Intermediate Hamiltonians for a Coulomb potential with an exponential well in two dimensions

In the continuum in two dimensions, H = −½∇² + V(r) in atomic units, with V(r) = −1/r − 8e^(−0.25r). Bound the lowest level E with |m| = 1 and with |m| = 2, by splitting off a solvable Coulomb Hamiltonian H₀ and projecting the rest on N functions. Errors, in brackets, are relative to the binding energy.

Bounds are rounded outwards (lower ones down, upper ones up), and the Sturmians' κ and Z in the safe direction. Errors come from the printed numbers.

Write H = H₀ + W with W > 0. By Cauchy–Schwarz, W ≥ Σ|i⟩(B⁻¹)ᵢⱼ⟨j| for any N functions, where Bᵢⱼ = ⟨i|1/W|j⟩. Bazley takes H₀'s lowest eigenstates, so the levels are bounded below by those of an N×N matrix, but capped at the first level of H₀ that is left out. Ritz's upper bound uses ⟨i|W|j⟩ in place of B⁻¹. Integrals and eigenvalues are enclosed in interval arithmetic, and errors are measured from the middle of a validated node count's interval. The tables give that matrix's lowest eigenvalue, the cap, and the resulting bounds.

For |m| = 1, −5.77236574 < E < −5.77236572, and the next level is between −4.0187 and −4.0186. The base potential −13.7/r leaves W = 12.7/r − 8e^(−0.25r). H₀'s levels begin −18769/450, −15.0152 and about −7.66082, and its first two reduced radial functions are r^(3/2) e^(−137r/15) and (1 − 274r/75)r^(3/2) e^(−137r/25). In the first, ⟨1/W⟩ ≈ 0.0206339, whose inverse 48.4639 replaces ⟨W⟩ ≈ 69.7523. For N = 2, with normalized functions, B ≈ [[0.0206339, −0.00988003], [−0.00988003, 0.0872514]] and B⁻¹ ≈ [[51.2423, 5.80249], [5.80249, 12.1182]].
N | matrix's lowest | cap | lower | Ritz | lower, next level
1 | 6.76 | −15.0152 | −15.02 (160%) | 28.1 (587%) | −15.1 (276%)
2 | −5.185 | −7.66082 | −7.67 (33%) | −4.14 (28%) | −7.67 (91%)
3 | −5.8000 | −4.63432 | −5.800 (0.48%) | −5.739 (0.58%) | −4.64 (15%)
4 | −5.78099 | −3.10231 | −5.7810 (0.15%) | −5.7668 (0.096%) | −4.065 (1.2%)
6 | −5.77827 | −1.66836 | −5.7783 (0.10%) | −5.7678 (0.079%) | −4.029 (0.26%)
The cap sets the lower bound on E at N = 1 and 2.

The deeper base −25/r, tuned for N = 6, has the levels −1250/9, −50 and −1250/49. In its lowest state, ⟨1/W⟩ ≈ 0.00525350, whose inverse 190.349 replaces ⟨W⟩ ≈ 258.902. For N = 2, with normalized functions, B ≈ [[0.00525350, −0.00207851], [−0.00207851, 0.0171496]] and B⁻¹ ≈ [[199.937, 24.2321], [24.2321, 61.2473]].
N | matrix's lowest | cap | lower | Ritz | lower, next level
1 | 51.46 | −50 | −50.0 (766%) | 121 (2200%) | −50.0 (1140%)
2 | 1.403 | −1250/49 | −25.6 (343%) | 4.6 (180%) | −25.6 (537%)
3 | −4.690 | −1250/81 | −15.44 (167%) | −4.15 (28%) | −15.5 (286%)
4 | −5.6855 | −1250/121 | −10.34 (79%) | −5.60 (3.0%) | −10.34 (157%)
6 | −5.77378 | −50/9 | −5.7738 (0.025%) | −5.7710 (0.024%) | −5.56 (38%)
The cap sets the lower bound on E at N = 1, 2, 3 and 4.

Bound Coulomb states are not complete, but the Sturmians Sₙ, which are r^(3/2) e^(−κr) times Laguerre polynomials orthonormal in the weight 1/r, are. With a base −Z/r, they make H₀ + ½κ² diagonal, with entries κ(n + 1.5) − Z for n = 0, 1, …. Projecting W on Sₙ/r then proves E ≥ −½κ² if that diagonal plus B⁻¹ is positive, and no omitted entry is negative. Any Z ≥ 13 keeps W positive, and Z is taken about as large as the omitted entries allow. The Ritz column uses its own κ, at which −½κ² is its result. For N = 1, κ = 5.48 and Z = 13.7 give the entries −5.48 and 0, and B⁻¹ ≈ 10.5825 lifts the first to 5.1. For N = 2, κ = 3.92 and Z = 13.7 give the entries −7.82, −3.9 and 0.02. Then B ≈ [[0.1022627, −0.01681837], [−0.01681837, 0.1262908]], and the sum [[2.17770, 1.33141], [1.33141, 4.19554]] has determinant 7.4.
N | κ | Z | lower | Sturmian Ritz | time
1 | 5.48 | 13.7 | −15.02 (160%) | −4.35 (25%) | 80 ms
2 | 3.92 | 13.7 | −7.69 (33%) | −5.52 (4.4%) | 0.3 s
3 | 3.39788 | 15.2 | −5.77280 (0.0075%) | −5.752 (0.35%) | 0.3 s
4 | 3.3977565 | 18.6 | −5.7723747 (0.00016%) | −5.77214 (0.0039%) | 0.5 s
From below, three Sturmians beat the best result with six bound states.

For |m| = 2, −4.51599456 < E < −4.51599455, and the next level is between −3.22116 and −3.22115. With the base −13.7/r, H₀'s levels begin −15.0152, −18769/2450 and about −4.63432, and its first two reduced radial functions are r^(5/2) e^(−137r/25) and (1 − 274r/175)r^(5/2) e^(−137r/35). In the first, ⟨1/W⟩ ≈ 0.0667740, whose inverse 14.9759 replaces ⟨W⟩ ≈ 20.8509. For N = 2, with normalized functions, B ≈ [[0.0667740, −0.0385437], [−0.0385437, 0.261752]] and B⁻¹ ≈ [[16.3671, 2.41009], [2.41009, 4.17530]].
N | matrix's lowest | cap | lower | Ritz | lower, next level
1 | −0.039 | −7.66082 | −7.67 (70%) | 5.9 (231%) | −7.67 (138%)
2 | −4.4813 | −4.63432 | −4.64 (2.7%) | −3.89 (14%) | −4.64 (44%)
3 | −4.516306 | −3.10231 | −4.51631 (0.0070%) | −4.51577 (0.0050%) | −3.33 (3.4%)
4 | −4.5163002 | −2.22118 | −4.51631 (0.0070%) | −4.51580 (0.0043%) | −3.246 (0.77%)
6 | −4.516299 | −1.29889 | −4.51630 (0.0068%) | −4.51582 (0.0039%) | −3.2248 (0.11%)
The cap sets the lower bound on E at N = 1 and 2.

The deeper base −25/r, tuned for N = 6, has the levels −50, −1250/49 and −1250/81. In its lowest state, ⟨1/W⟩ ≈ 0.0139996, whose inverse 71.4306 replaces ⟨W⟩ ≈ 88.5746. For N = 2, with normalized functions, B ≈ [[0.01399961, −0.005420525], [−0.005420525, 0.03476166]] and B⁻¹ ≈ [[76.0204, 11.8542], [11.8542, 30.6158]].
N | matrix's lowest | cap | lower | Ritz | lower, next level
1 | 21.43 | −1250/49 | −25.6 (467%) | 38.6 (955%) | −25.6 (695%)
2 | −0.245 | −1250/81 | −15.5 (243%) | 1.58 (135%) | −15.5 (381%)
3 | −3.832 | −1250/121 | −10.34 (129%) | −3.46 (23%) | −10.34 (221%)
4 | −4.4702 | −1250/169 | −7.40 (64%) | −4.423 (2.1%) | −7.40 (130%)
6 | −4.51600278 | −1250/289 | −4.5160028 (0.00018%) | −4.5159845 (0.00022%) | −4.33 (34%)
The cap sets the lower bound on E at N = 1, 2, 3 and 4.

With Sturmians, the entries are κ(n + 2.5) − Z. For N = 1, κ = 3.92 and Z = 13.7 give the entries −3.9 and 0.02, and B⁻¹ ≈ 8.14101 lifts the first to 4.2. For N = 2, κ = 3.045 and Z = 13.7 give the entries −6.0875, −3.0425 and 0.0025. Then B ≈ [[0.1423396, −0.04347523], [−0.04347523, 0.2003088]], and the sum [[1.43675, 1.63307], [1.63307, 2.30424]] has determinant 0.64.
N | κ | Z | lower | Sturmian Ritz | time
1 | 3.92 | 13.7 | −7.69 (70%) | −3.56 (21%) | 70 ms
2 | 3.045 | 13.7 | −4.64 (2.7%) | −4.35 (3.7%) | 0.3 s
3 | 3.005365 | 16.5 | −4.51611 (0.0026%) | −4.5078 (0.18%) | 0.4 s
4 | 3.0053306 | 19.5 | −4.516007 (0.00028%) | −4.515902 (0.0020%) | 0.5 s
From below, these Sturmians don't beat the best result with six bound states.